Twelve spin-polarized electrons on Haldane's sphere at 2l = 18 with V₁ repulsion

N = 12 spin-polarized electrons share the 19 orbitals of one Landau level on a sphere, a finite shell with l = 9. That is one flux quantum above the value 2l = (5/3) N − 3 of the Read–Rezayi ν = 3/5 state. With n_m the number of pairs of angular momentum 2l − m (m odd), and Haldane's pseudopotentials V_m as coefficients,
H = n₁.
Bound the ground-state energy E.

After allowing for any numerical error, bounds are rounded outwards (lower ones down, upper ones up), and the certificate's constant down. Gaps come from the printed numbers.

The 9 numbers n_m ≥ 0 sum to 66. Spread evenly over the pair states they give 13.5088, the mean energy of all 50,388 states. The occupations 1001111110000111110 of the L_z orbitals give E ≤ 10.9914. An unrestricted determinant (0.1 s) gives E ≤ 10.5591. The best vector in 1,656 occupation states (0.1 s) gives E ≤ 9.2106. Gaps to the best upper bound are given as shares of the 4.2982 gained below that mean.

Minimizing ⟨H⟩ over mean n_m, under conditions that every state obeys, bounds E from below. The rank-k density multipole has the square G_k = 12 + 2 Σ R_k(m) n_m ≥ 0, where the 6j symbol in R_k(m) = 19(−1)^m{9 9 18−m; 9 9 k} makes it a polynomial in x = (18 − m)(19 − m)/180 − 1: R₁ = x, R₂ = (180 x² + x − 60)/119. The seven holes form h_m = n_m − (5/19) w_m ≥ 0 pairs in a channel of w_m states, so n₁ ≥ 175/19, n₃ ≥ 155/19, n₅ ≥ 135/19 and so on.
The G_k with k ≤ 2 leave the bound at the trivial 0.
With G₁, …, G₃ alone, the minimum 3.6909 has n₁ = 203/55, n₃ ≈ 32.30, n₉ = 7 and n₁₁ ≈ 23.01, where R₃ ≈ −0.177, −0.424, 0.445, 0.228 and G₁ = G₂ = G₃ = 0. Dually, with rounded multipliers, every V_m ≥ 0.2757 + 0.8820 R₁ + 0.9015 R₂ + 0.6347 R₃, and Σ R_k n_m ≥ −6, so E ≥ 66·0.2757 − 6·2.4182 ≥ 3.6870.
With G₁, …, G₄ alone, the minimum 5.4161 has n₁ ≈ 5.4161, n₃ ≈ 27.99, n₉ ≈ 26.28, n₁₁ ≈ 0.877 and n₁₇ ≈ 5.44, where R₄ ≈ −0.422, −0.029, −0.280, −0.432, 0.889 and G₁ = G₂ = G₃ = G₄ = 0. Dually, again with rounded multipliers, every V_m ≥ 0.3354 + 0.8885 R₁ + 1.0217 R₂ + 0.6722 R₃ + 0.2058 R₄, so E ≥ 66·0.3354 − 6·2.7882 ≥ 5.4072.
With G₁, …, G₈ alone, the minimum 5.7190 has n₁ ≈ 5.719, n₃ ≈ 26.77, n₇ ≈ 7.14, n₉ ≈ 12.99, n₁₁ ≈ 8.53, n₁₃ ≈ 0.891 and n₁₇ ≈ 3.96, where R₈ ≈ −0.138, −0.278, −0.076, −0.184, 0.342, −0.127, 0.600 and G₁ = G₂ = G₃ = G₄ = G₇ = G₈ = 0.
With G₁, …, G₁₀ alone, the minimum 6.2404 has n₁ ≈ 6.2404, n₃ ≈ 23.76, n₅ ≈ 6.40, n₇ ≈ 1.66, n₉ ≈ 14.42, n₁₁ ≈ 6.48, n₁₃ ≈ 4.49, n₁₅ ≈ 0.424 and n₁₇ ≈ 2.13, where R₁₀ ≈ −0.025, −0.281, −0.044, 0.086, −0.017, −0.131, 0.315, −0.440, 0.389 and G₁ = G₂ = G₃ = G₄ = G₇ = G₈ = G₉ = G₁₀ = 0.
Each row gives the bound, and the multipole that its minimum violates most, both from unrounded n_m.
conditions | E ≥ | gap | worst multipole | time
G_k, k ≤ 2 | 0.0000 | 214% | G₃ = −41 | <1 ms
G_k, k ≤ 3 | 3.6909 | 128% | G₄ = −17 | 1 ms
G_k, k ≤ 4 | 5.4161 | 88% | G₁₁ = −14 | 1 ms
G_k, k ≤ 5 | 5.4161 | 88% | G₁₁ = −14 | 1 ms
G_k, k ≤ 6 | 5.4161 | 88% | G₁₁ = −14 | 2 ms
G_k, k ≤ 8 | 5.7190 | 81% | G₉ = −11 | 2 ms
G_k, k ≤ 10 | 6.2404 | 69% | G₁₁ = −6.6 | 2 ms
G_k, k ≤ 12 | 6.9051 | 54% | all ≥ 0 | 2 ms
all G_k, holes | 9.2105 | 0.0023% | all ≥ 0 | 7 ms

A rounded certificate for the full linear program subtracts
h₁
from H, leaving the constant 9.210526 and pair energies ≥ 0.000000. So E ≥ 0 + 9.210526 ≥ 9.2105.

In all, 9.2105 ≤ E ≤ 9.2106.

The mean n_m at each optimum, and the structure factor from all the unrounded n_m (uncertified):
m | x | spread evenly | linear program | best trial
1 | 0.70 | 13.51 | 9.21 | 9.21
3 | 0.33 | 11.96 | 18.05 | 15.30
5 | 0.01 | 10.42 | 8.66 | 10.98
7 | −0.27 | 8.88 | 6.05 | 8.60
9 | −0.50 | 7.33 | 7.30 | 7.46
11 | −0.69 | 5.79 | 6.55 | 6.01
13 | −0.83 | 4.25 | 7.54 | 4.44
15 | −0.93 | 2.70 | 1.84 | 2.81
17 | −0.99 | 1.16 | 0.79 | 1.19
G_k/12 for k = 1, …, 12, linear program: 0, 0.36, 0, 0.23, 1.52, 0.78, 0.63, 0.16, 0, 0.29, 0, 0.52.
Best trial: 0.00, 0.04, 0.26, 0.69, 0.94, 0.80, 0.54, 0.36, 0.27, 0.24, 0.26, 0.32.

With the same H and other fluxes:
2l | E ≥ | E ≤
16 | 12.7647 | 12.7648
17 | 11.0000 | 11.0001
18 | 9.2105 | 9.2106
19 | 7.3999 | 8.3571
The cusp E(17) + E(19) − 2E(18) lies between −0.0213 and 0.9362, which leaves its sign open.